An electron in a tetragonal nanocrystal with 10 facets

In nm, the crystal is cut out by z ≤ 1 and x + y + 2z ≤ 3, with their images under all sign changes and the exchange of x and y. Bound the lowest eigenvalue λ of the continuum −∇² with hard walls, and the confinement energy 38.1λ/m meV for an effective mass of m = 0.04 electron masses.

Bounds are rounded outwards (lower ones down, upper ones up). Gaps, percentages and energies in meV come from the printed bounds.

facet | copies | corners | area | distance from (0, 0, 0) | copies×area/distance
z = 1 | 2 | (0, −1, 1), (1, 0, 1), (0, 1, 1), (−1, 0, 1) | 2 | 1 | 4
x + y + 2z = 3 | 8 | (1, 0, 1), (3, 0, 0), (0, 3, 0), (0, 1, 1) | 2√6 | √6/2 | 32

The volume is 4/3 + 16 = 52/3, and a ball of that volume has a lower level (Faber–Krahn), so λ ≥ 3.829. A trial state that is constant on scaled copies of the surface gives λ ≤ π²Σ(area/distance)/(3×volume) ≈ π²×36.000/(3×17.333), at most 6.833.

The section at height z or −z has the area S = 18 − 24z + 8z² for 0 ≤ z ≤ 1. By Faber–Krahn in the plane it costs at least V = (2.4048255…)²π/S, so the lowest level of −f″ + Vf is a lower bound. With each slab's least V, integrate −f″ + Vf = 4.1f downwards from f(1) = 0:

down to z | largest S | V ≥ | −f′/f
0.95 | 2.420 | 7.50 | 20
0.9 | 2.880 | 6.30 | 10.1
0.85 | 3.380 | 5.37 | 6.75
0.8 | 3.920 | 4.63 | 5.06
0.75 | 4.500 | 4.03 | 4.04
0.7 | 5.120 | 3.54 | 3.34
0.65 | 5.780 | 3.14 | 2.82
0.6 | 6.480 | 2.80 | 2.41
0.55 | 7.220 | 2.51 | 2.08
0.5 | 8.000 | 2.27 | 1.80
0.45 | 8.820 | 2.05 | 1.56
0.4 | 9.680 | 1.87 | 1.34
0.35 | 10.58 | 1.71 | 1.15
0.3 | 11.52 | 1.57 | 0.963
0.25 | 12.50 | 1.45 | 0.792
0.2 | 13.52 | 1.34 | 0.629
0.15 | 14.58 | 1.24 | 0.471
0.1 | 15.68 | 1.15 | 0.316
0.05 | 16.82 | 1.08 | 0.162
0 | 18.00 | 1.00 | 0.0062

With no node and f still growing at the middle, λ ≥ 4.1. Among states even under x → −x, y → −y and z → −z, Liu's Crouzeix–Raviart bound (10448 faces) puts the first two levels above 4.76 and 10.3. Given the second, Lehmann–Goerisch turns each Ritz upper bound into a lower one, here with polynomials on 48 tetrahedra:

degree | functions | lower | upper | gap/upper | time
2 | 82 | 4.97 | 5.13 | 3.1% | 20 ms
3 | 255 | 5.0462 | 5.0527 | 0.13% | 40 ms
4 | 580 | 5.0490 | 5.0502 | 0.024% | 0.1 s
6 | 1878 | 5.04958 | 5.04978 | 0.0040% | 0.6 s

With 5.04958 ≤ λ ≤ 5.04978, the energy is 4809.72 to 4809.92 meV, of which Faber–Krahn proves 76% and the slices 81%. The lowest level that is odd under x → −x lies in [8.5231, 8.5255], by the same method, so it is 3308.3 to 3310.9 meV higher. The lowest level that is odd under z → −z lies in [13.573, 13.585], by the same method, so it is 8118 to 8130 meV higher.